Hydrogen in a hard sphere with a transverse electric field and a magnetic field

In atomic units and without spin, H = ½(p + A)² − 1/r + 10x, with A = 5(−y, x, 0), in the continuum ball r < 1, with ψ = 0 at its wall. Enclose E, the lowest level with odd parity in z. Levels are counted within that sector.

Bounds are rounded outwards (lower ones and floors down, upper ones up). Gaps come from the printed numbers.

Split off U = 10x + 12.5(x² + y²), which is at least −10 in the ball. The rest, including 5L_z, separates, and local energies bound its first levels:
level | orbital (m) | at least | with U = −10
1 | 2p (0) | 8.22 | −1.78
2 | 3d (−1) | 9.96 | −0.04
3 | 4f (−2) | 12.89 | 2.89
4 | 5g (−3) | 17.03 | 7.03
5 | 3d (1) | 19.96 | 9.96
6 | 6h (−4) | 22.37 | 12.37
7 | 4f (0) | 22.89 | 12.89
8 | 5g (−1) | 27.03 | 17.03

Try f = r(1 − r)Y(1, 0), where Y(ℓ, m) are normalized spherical harmonics with Condon–Shortley signs.
  xY(1, 0) = r[−(√10/10)Y(2, 1) + (√10/10)Y(2, −1)], and ⟨r⟩ = 5/8.
  (x² + y²)Y(1, 0) = r²[(2/5)Y(1, 0) − (2√21/35)Y(3, 0)], and ⟨r²⟩ = 5/12.
With ⟨½p²⟩ = 21/2 and ⟨1/r⟩ = 7/4, E ≤ 10.5 − 1.75 + 25/12 ≤ 10.84, and the variance is 50.80. Temple's bound E ≥ ⟨H⟩ − variance/(ρ − ⟨H⟩) needs a floor ρ under level 2 but above ⟨H⟩, and −0.04 is too low.

To raise it, replace U by sU − 10(1 − s), so that every level rises with s. A floor ρ for one level then stays valid at larger s. There, each negative root of (H − ρ)v = μ(H − ρ)²v in a basis gives a floor ρ + 1/μ for one of the levels below (Lehmann). With 455 polynomials, and each s chosen beforehand from their Ritz values:
s | floor used | new floors, from level 1 | seconds, given the matrices
0.25 | 17.03 for level 8 | 1.04, 3.20, 6.39, 10.71, 13.17, 16.08, 16.20 | 0.06
0.45 | 16.08 for level 6 | 3.17, 5.72, 9.15, 13.64, 15.65 | 0.06
0.55 | 15.65 for level 5 | 4.20, 6.95, 10.52, 15.10 | 0.06
0.85 | 15.10 for level 4 | 7.23, 10.55, 14.55 | 0.07
1 | 14.55 for level 3 | 8.71, 12.30 | 0.07
With ρ = 12.30 as the floor for level 2, the single function f gives about 10.833 − 50.80/1.467, so E ≥ −24. Two orthogonal functions, each normalized, do better:
function | row of H | row of H² | coefficient
r(1 − r)Y(1, 0) | 10.833, 4.260 | 168.16, 296.66 | 5
r(1 − r)(r − 5/8)Y(1, 0) | 4.260, 32.427 | 296.66, 1635.20 | −1
That mixture has ⟨H⟩ ≈ 260.652/26 ≈ 10.025, ⟨H²⟩ ≈ 2872.6/26 ≈ 110.48 and variance 9.98, so 5.6 ≤ E ≤ 10.1.

Lehmann's lower bound is Temple's for the best mixture. Here it and Ritz's upper bound use polynomials in r, x, y and z that vanish at the wall, and Δ ≈ 3.59 is the distance to level 2.
degree | functions | Lehmann from 12.30 | Ritz | gap/Δ | seconds, given the matrices
2 | 1 | −24 | 11 | 9.7 | 0.003
3 | 4 | 6.7 | 9.3 | 0.72 | 0.004
4 | 10 | 8.34 | 8.81 | 0.13 | 0.004
5 | 20 | 8.646 | 8.731 | 0.024 | 0.005
6 | 35 | 8.7110 | 8.7180 | 0.0019 | 0.005
8 | 84 | 8.71647 | 8.71665 | 5.0e-5 | 0.008
10 | 165 | 8.7166420 | 8.7166433 | 3.6e-7 | 0.02
The first floor, −0.04, is below E itself.

The best function has ⟨x⟩ ≈ −0.222 (f has 0) and ⟨x² + y²⟩ ≈ 0.163 (f has 0.167), and its largest weights are 0.7462 on Y(1, 0), 0.2161 on Y(2, −1), 0.0223 on Y(3, −2), 0.0130 on Y(2, 1) and 0.0011 on Y(4, −3) (uncertified).

Scaling the applied fields:
factor | steps in s | level 2's floor before | after | lower | upper
0.1 | 1 | 13.46 | 14.18 | 8.2305 | 8.2306
0.3 | 2 | 10.46 | 13.69 | 8.2875 | 8.2876
0.7 | 3 | 4.46 | 12.67 | 8.5204 | 8.5205
1 | 5 | −0.04 | 12.30 | 8.7166 | 8.7167
Factor 1.3 was skipped, as level 2's floor would lie barely above E.